Lattice gas on the kagome bilayer, with V₁, V₁′ and V₂

The infinite kagome bilayer consists of the integer points (x, y, z) with z = 0 or 1, and x and y not both even, with metric R² = x² + xy + y² + z². Each site has an occupation n = 0 or 1, and H = Σ V nᵢnⱼ, counting each pair once, with couplings labelled by symmetry class.

class | R² | example | pairs per site
1 | 1 | (1,0,0) to (0,1,0), Δz = 0 | 2
1′ | 1 | (1,0,0) to (1,0,1), Δz = ±1 | 1/2
2 | 2 | (0,1,0) to (1,0,1) | 2

Bound the least energy per site E₀ at each density θ from 0 to 1/2, for (V₁, V₁′, V₂) = (6, 4, 3), (20, −22, −7) and (10, 9, 2).

With spatial averages θ = ⟨n⟩ and P = ⟨nᵢnⱼ⟩, the energy per site is E = 2V₁P₁ + (1/2)V₁′P₁′ + 2V₂P₂. An inequality that holds in every state of a small cluster can be averaged over all the cluster's symmetry images. That makes it a linear constraint on these moments in any configuration, periodic or not. Below, a, b, c, … are the values on a cluster's sites, in order, and brackets give the classes of their pairs. Coexisting domains of two structures attain the chord between their points (θ, E). Kanamori's method proves a chord to be E₀ by writing E minus the chord as a sum of nonnegative terms.

For (6, 4, 3), E = 12P₁ + 2P₁′ + 6P₂. A search of periodic cells suggests these structures, with moments (θ, P₁, P₁′, P₂):
I: the empty lattice; (0, 0, 0, 0); E = 0
II: particles only where 2y + z ≡ 0 mod 4 (6-site cell); (1/6, 0, 0, 0); E = 0
III: particles only where x ≡ 0 mod 2 (6-site cell); (1/3, 0, 1/3, 0); E = 2/3
IV: particles only at (1,0,0), (1,0,1), (1,1,1), with periods (2,0,0), (0,2,0) (6-site cell); (1/2, 1/6, 1/3, 1/6); E = 11/3

Chord I–II is exact, as E = 12P₁ + 2P₁′ + 6P₂ ≥ 0.
On the 6-site cluster a (1,0,0), b (0,1,0), c (1,1,0), d (1,0,1), e (0,1,1), f (1,1,1) [ab, ac, bc, de, df, ef in class 1; ad, be, cf in 1′; ae, af, bd, bf, cd, ce in 2], the integer N = a+b+c+d+e+f has ⟨N⟩ = 6θ and ⟨N²⟩ = 6θ + 12P₁ + 6P₁′ + 12P₂, so (N−1)(N−2) ≥ 0 gives L₁ = 1 − 6θ + 6P₁ + 3P₁′ + 6P₂ ≥ 0.
Chord II–III is exact, as E − (4θ − 2/3) = (2/3)L₁ + 8P₁ + 2P₂ ≥ 0.
On the triangle a (1,0,0), b (0,1,0), c (1,1,1) [ab in 1; ac, bc in 2], (a+b+c−1)(a+b+c−2) ≥ 0 gives L₂ = 1 − 3θ + P₁ + 2P₂ ≥ 0.
On (1,0,0), (0,1,0), (1,1,0) [all pairs in class 1], (a+b+c−1)(a+b+c−2) ≥ 0 gives L₃ = 1 − 3θ + 3P₁ ≥ 0.
On the sites of L₁, N = a+b+c+d+e+f has ⟨N⟩ = 6θ and ⟨N²⟩ = 6θ + 12P₁ + 6P₁′ + 12P₂, so (N−2)(N−3) ≥ 0 gives L₄ = 1 − 4θ + 2P₁ + P₁′ + 2P₂ ≥ 0.
Chord III–IV is exact, as E − (18θ − 16/3) = L₂ + (7/3)L₃ + 2L₄ ≥ 0.

So at chemical potential μ the ground state has θ = 1/6 for 0 < μ < 4 and θ = 1/3 for 4 < μ < 18. A linear program at fixed θ also bounds E₀, starting from the range that the one-site moment leaves each term alone (Fréchet's inequalities). The table gives its bound at the θ of II, III and IV as larger clusters are admitted, and the worst gap there, relative to the 14/9 by which III beats a random arrangement with the same θ, which has E = 20/9.

θ | 1/6 | 1/3 | 1/2 | gap
each term alone (Fréchet) | 0 | 0 | 0 | 236%
plus L on ≤ 3 sites | 0 | 0 | 3 | 43%
plus L on ≤ 6 sites | 0 | 2/3 | 11/3 | 0

For (20, −22, −7), E = 40P₁ − 11P₁′ − 14P₂. The candidates are:
I: θ = 0, E = 0
III: θ = 1/3, E = −11/3
V: vacancies only where y ≡ 0 mod 2 (6-site cell); (2/3, 1/3, 2/3, 1/3); E = 4/3

On a (1,0,0), b (0,1,0), c (1,1,0), d (1,0,1), e (0,1,1) [ab, ac, bc, de in 1; ad, be in 1′; ae, bd, cd, ce in 2], N = a+b+c−d−e has ⟨N⟩ = θ and ⟨N²⟩ = 5θ + 8P₁ − 4P₁′ − 8P₂, so N(N−1) ≥ 0 gives L₅ = θ + 2P₁ − P₁′ − 2P₂ ≥ 0.
Chord I–III is exact, as E + 11θ = 11L₅ + 18P₁ + 8P₂ ≥ 0.
Chord III–V is exact, as E − (15θ − 26/3) = 4L₂ + (14/3)L₃ + 11L₅ ≥ 0.
So θ = 1/3 for −11 < μ < 15. At θ = 1/3 the linear program's bound, with Fréchet's inequalities always kept, drops from −11/3 to −25/3 without L₅. No other single L matters there.

For (10, 9, 2), E = 20P₁ + (9/2)P₁′ + 4P₂. The candidates are:
I: θ = 0, E = 0
II: θ = 1/6, E = 0
VI: particles only at (1,1,0), (1,0,1), with periods (2,0,0), (0,2,0) (6-site cell); (1/3, 0, 0, 1/6); E = 2/3
VII: particles only where x + y + z ≡ 1 mod 2 (6-site cell); (1/2, 1/6, 0, 1/3); E = 14/3

Chord I–II is exact, as E = 20P₁ + (9/2)P₁′ + 4P₂ ≥ 0.
Chord II–VI is exact, as E − (4θ − 2/3) = (2/3)L₁ + 16P₁ + (5/2)P₁′ ≥ 0.
Chord VI–VII is exact, as E − (24θ − 22/3) = (16/3)L₃ + 2L₄ + (5/2)P₁′ ≥ 0.
So θ = 1/6 for 0 < μ < 4 and θ = 1/3 for 4 < μ < 24.

The searches whose results were kept took under 0.01 s, with candidate clusters and inequalities already listed.